Three Coulomb attractions of strengths 4, 3 and 3 between masses 1, 3 and ∞

In the 3D continuum (ħ = 1), three particles with masses 1, 3 and ∞ have
H = p₁²/2 + p₂²/6 − 4/r₁₂ − 3/r₁₃ − 3/r₂₃.
E is the bottom of the spectrum, with particle 3 fixed.

Final and intermediate bounds are rounded outwards (lower ones down, upper ones up), with their coefficients rounded in the safe direction and the minima after the result to the nearest. Gaps come from the printed bounds.

1. Pairs. If the momentum k is conjugate to a separation r, then ak² − g/r is a hydrogen atom, so at least −g²/(4a). A sum of such terms is at least the sum of their minima. If each particle splits its kinetic energy equally among its pairs, they get a = 1/3, 1/4, 1/12, and E ≥ −(16/(1/3) + 9/(1/4) + 9/(1/12))/4 = −48.

2. Better shares. Each of these momenta is conjugate to its pair's separation, and is squared using p₃ as a name for −p₁ − p₂:
k₁₂ = 0.8p₁ − p₂/5, k₁₂² = 0.8p₁² + p₂²/5 − 0.16p₃²
k₁₃ = 0.9p₁ − p₃/10, k₁₃² = 0.9p₁² − 0.09p₂² + p₃²/10
k₂₃ = 0.8p₂ − p₃/5, k₂₃² = −0.16p₁² + 0.8p₂² + p₃²/5
The kinetic energy is at least 0.355k₁₂² + 0.266k₁₃² + 0.149k₂₃², term by term:
p₁²: 0.8·0.355 + 0.9·0.266 − 0.16·0.149 ≤ 1/2
p₂²: 0.2·0.355 − 0.09·0.266 + 0.8·0.149 ≤ 1/6
p₃²: −0.16·0.355 + 0.1·0.266 + 0.2·0.149 ≤ 0
So E ≥ −(16/0.355 + 9/0.266 + 9/0.149)/4 ≥ −34.83.

3. Local energy. The positive ψ = exp(−3r₁₂ − 3r₁₃ − 9r₂₃) cancels every 1/r, and by Barta's inequality E is at least the least value of
Hψ/ψ = −6 − 9/2 − 27/2 − 9·cos θ₁ − 9·cos θ₂,
where θᵢ is the triangle's angle at i. The cosine terms are largest on a line with particle 3 in the middle, where they give 9 + 9 = 18. So E ≥ −42.

4. A trial state. Any state's mean energy bounds E from above. Put r₁₂ = x + y, r₁₃ = x + z, r₂₃ = y + z, with volume r₁₂r₁₃r₂₃ dx dy dz. For the weight exp(−αx − βy − γz), let Π = αβγ. In units of 1/Π³, the overlap (the integral of 1) is 2(α + β + γ)(αβ + αγ + βγ) − 4Π, and the integral of 1/r₁₂ is 2α²β² + (α + β + γ)Π. By parts, ψ = e^(−F) has ⟨p²⟩ = ⟨∇²F⟩/2. Take ψ = exp(−r₁₂/2 − r₁₃ − 5r₂₃/2).
ψ² has (α, β, γ) = (3, 6, 7), Π = 126 and overlap 2·16·81 − 4·126 = 2088. 1/r₁₂ gives 2·18² + 2016 = 2664, 1/r₁₃ gives 2·21² + 2016 = 2898 and 1/r₂₃ gives 2·42² + 2016 = 5544.
Then p₁² gives (1/2)·2664 + 2898 = 4230 and p₂² gives (1/2)·2664 + (5/2)·5544 = 15192. The kinetic energy is (1/2)·4230 + (1/6)·15192 = 4647 and the net attraction is 4·2664 + 3·2898 + 3·5544 = 35982.
Multiplying the exponents by λ gives ⟨H⟩ ≤ 2.2256λ² − 17.232λ. At λ ≈ 3.871, E ≤ −17.232²/(4·2.2256) ≤ −33.35.

Result: −34.83 ≤ E ≤ −33.35. Relative to the trial state's total binding, 33.35, the gaps are 43.9% (equal shares), 4.4% (tuned shares) and 25.9% (local energy). A large basis gives −33.52 (uncertified), 1.31 above the lower bound and 0.17 below the upper.

In the trial state at λ = 3.871, ⟨p₁²⟩ ≈ 30.357, ⟨p₂²⟩ ≈ 109.03 and ⟨p₃²⟩ ≈ 120.26. The pair terms of step 2 then average:
12: 0.355·26.850 − 4·4.9389 ≈ −10.22, against the minimum −11.27
13: 0.266·29.535 − 3·5.3727 ≈ −8.26, against the minimum −8.46
23: 0.149·106.42 − 3·10.278 ≈ −14.98, against the minimum −15.10

Second case. Three particles with masses 1, 3 and ∞ have
H = p₁²/2 + p₂²/6 − 6/r₁₂ − 1/r₁₃ − 1/r₂₃.

1. Pairs. If each particle splits its kinetic energy equally among its pairs, they get a = 1/3, 1/4, 1/12, and E ≥ −(36/(1/3) + 1/(1/4) + 1/(1/12))/4 = −31.

2. Better shares. Each of these momenta is conjugate to its pair's separation, and is squared using p₃ as a name for −p₁ − p₂:
k₁₂ = 0.73p₁ − 0.27p₂, k₁₂² = 0.73p₁² + 0.27p₂² − 0.1971p₃²
k₁₃ = p₁/2 − p₃/2, k₁₃² = p₁²/2 − p₂²/4 + p₃²/2
k₂₃ = 0.3p₂ − 0.7p₃, k₂₃² = −0.21p₁² + 0.3p₂² + 0.7p₃²
The kinetic energy is at least 0.628k₁₂² + 0.121k₁₃² + 0.0903k₂₃², term by term:
p₁²: 0.73·0.628 + (1/2)·0.121 − 0.21·0.0903 ≤ 1/2
p₂²: 0.27·0.628 − (1/4)·0.121 + 0.3·0.0903 ≤ 1/6
p₃²: −0.1971·0.628 + (1/2)·0.121 + 0.7·0.0903 ≤ 0
So E ≥ −(36/0.628 + 1/0.121 + 1/0.0903)/4 ≥ −19.17.

3. Local energy. The positive ψ = exp(−9r₁₂/2 − r₁₃ − 3r₂₃) cancels every 1/r, and by Barta's inequality E is at least the least value of
Hψ/ψ = −27/2 − 1/2 − 3/2 − (9/2)·cos θ₁ − (9/2)·cos θ₂,
where θᵢ is the triangle's angle at i. The cosine terms are largest on a line with particle 3 in the middle, where they give 9/2 + 9/2 = 9. So E ≥ −24.5.

4. A trial state. Take ψ = exp(−5r₁₂/2 − r₁₃ − 5r₂₃/2).
ψ² has (α, β, γ) = (7, 10, 7), Π = 490 and overlap 2·24·189 − 4·490 = 7112. 1/r₁₂ gives 2·70² + 11760 = 21560, 1/r₁₃ gives 2·49² + 11760 = 16562 and 1/r₂₃ gives 2·70² + 11760 = 21560.
Then p₁² gives (5/2)·21560 + 16562 = 70462 and p₂² gives (5/2)·21560 + (5/2)·21560 = 107800. The kinetic energy is (1/2)·70462 + (1/6)·107800 = 159593/3 and the net attraction is 6·21560 + 16562 + 21560 = 167482.
Multiplying the exponents by λ gives ⟨H⟩ ≤ 7.4800λ² − 23.549λ. At λ ≈ 1.574, E ≤ −23.549²/(4·7.4800) ≤ −18.53.

Result: −19.17 ≤ E ≤ −18.53. Relative to the trial state's total binding, 18.53, the gaps are 67.3% (equal shares), 3.5% (tuned shares) and 32.2% (local energy). A large basis gives −18.66 (uncertified).

In the trial state at λ = 1.574, ⟨p₁²⟩ ≈ 24.546, ⟨p₂²⟩ ≈ 37.552 and ⟨p₃²⟩ ≈ 24.546. The pair terms of step 2 then average:
12: 0.628·23.220 − 6·4.7716 ≈ −14.05, against the minimum −14.33
13: 0.121·15.158 − 3.6654 ≈ −1.83, against the minimum −2.07
23: 0.0903·23.293 − 4.7716 ≈ −2.67, against the minimum −2.77

Third case. Three particles with masses 1, 3 and ∞ have
H = p₁²/2 + p₂²/6 − 6/r₁₂ − 3/r₁₃ − 4/r₂₃.

1. Pairs. If each particle splits its kinetic energy equally among its pairs, they get a = 1/3, 1/4, 1/12, and E ≥ −(36/(1/3) + 9/(1/4) + 16/(1/12))/4 = −84.

2. Better shares. Each of these momenta is conjugate to its pair's separation, and is squared using p₃ as a name for −p₁ − p₂:
k₁₂ = 0.8p₁ − p₂/5, k₁₂² = 0.8p₁² + p₂²/5 − 0.16p₃²
k₁₃ = 0.9p₁ − p₃/10, k₁₃² = 0.9p₁² − 0.09p₂² + p₃²/10
k₂₃ = 2p₂/3 − p₃/3, k₂₃² = −2p₁²/9 + 2p₂²/3 + p₃²/3
The kinetic energy is at least 0.435k₁₂² + 0.205k₁₃² + 0.147k₂₃², term by term:
p₁²: 0.8·0.435 + 0.9·0.205 − (2/9)·0.147 ≤ 1/2
p₂²: 0.2·0.435 − 0.09·0.205 + (2/3)·0.147 ≤ 1/6
p₃²: −0.16·0.435 + 0.1·0.205 + (1/3)·0.147 ≤ 0
So E ≥ −(36/0.435 + 9/0.205 + 16/0.147)/4 ≥ −58.88.

3. Local energy. The positive ψ = exp(−9r₁₂/2 − 3r₁₃ − 12r₂₃) cancels every 1/r, and by Barta's inequality E is at least the least value of
Hψ/ψ = −27/2 − 9/2 − 24 − (27/2)·cos θ₁ − 18·cos θ₂,
where θᵢ is the triangle's angle at i. The cosine terms are largest on a line with particle 3 in the middle, where they give 18 + 27/2 = 63/2. So E ≥ −73.5.

4. A trial state. Take ψ = exp(−r₁₂ − 3r₁₃/2 − 4r₂₃).
ψ² has (α, β, γ) = (5, 10, 11), Π = 550 and overlap 2·26·215 − 4·550 = 8980. 1/r₁₂ gives 2·50² + 14300 = 19300, 1/r₁₃ gives 2·55² + 14300 = 20350 and 1/r₂₃ gives 2·110² + 14300 = 38500.
Then p₁² gives 19300 + (3/2)·20350 = 49825 and p₂² gives 19300 + 4·38500 = 173300. The kinetic energy is (1/2)·49825 + (1/6)·173300 = 322775/6 and the net attraction is 6·19300 + 3·20350 + 4·38500 = 330850.
Multiplying the exponents by λ gives ⟨H⟩ ≤ 5.9907λ² − 36.842λ. At λ ≈ 3.075, E ≤ −36.842²/(4·5.9907) ≤ −56.64.

Result: −58.88 ≤ E ≤ −56.64. Relative to the trial state's total binding, 56.64, the gaps are 48.3% (equal shares), 4.0% (tuned shares) and 29.8% (local energy). A large basis gives −56.99 (uncertified).

In the trial state at λ = 3.075, ⟨p₁²⟩ ≈ 52.464, ⟨p₂²⟩ ≈ 182.48 and ⟨p₃²⟩ ≈ 194.30. The pair terms of step 2 then average:
12: 0.435·47.379 − 6·6.6089 ≈ −19.04, against the minimum −20.69
13: 0.205·50.224 − 3·6.9684 ≈ −10.61, against the minimum −10.98
23: 0.147·174.76 − 4·13.183 ≈ −27.04, against the minimum −27.21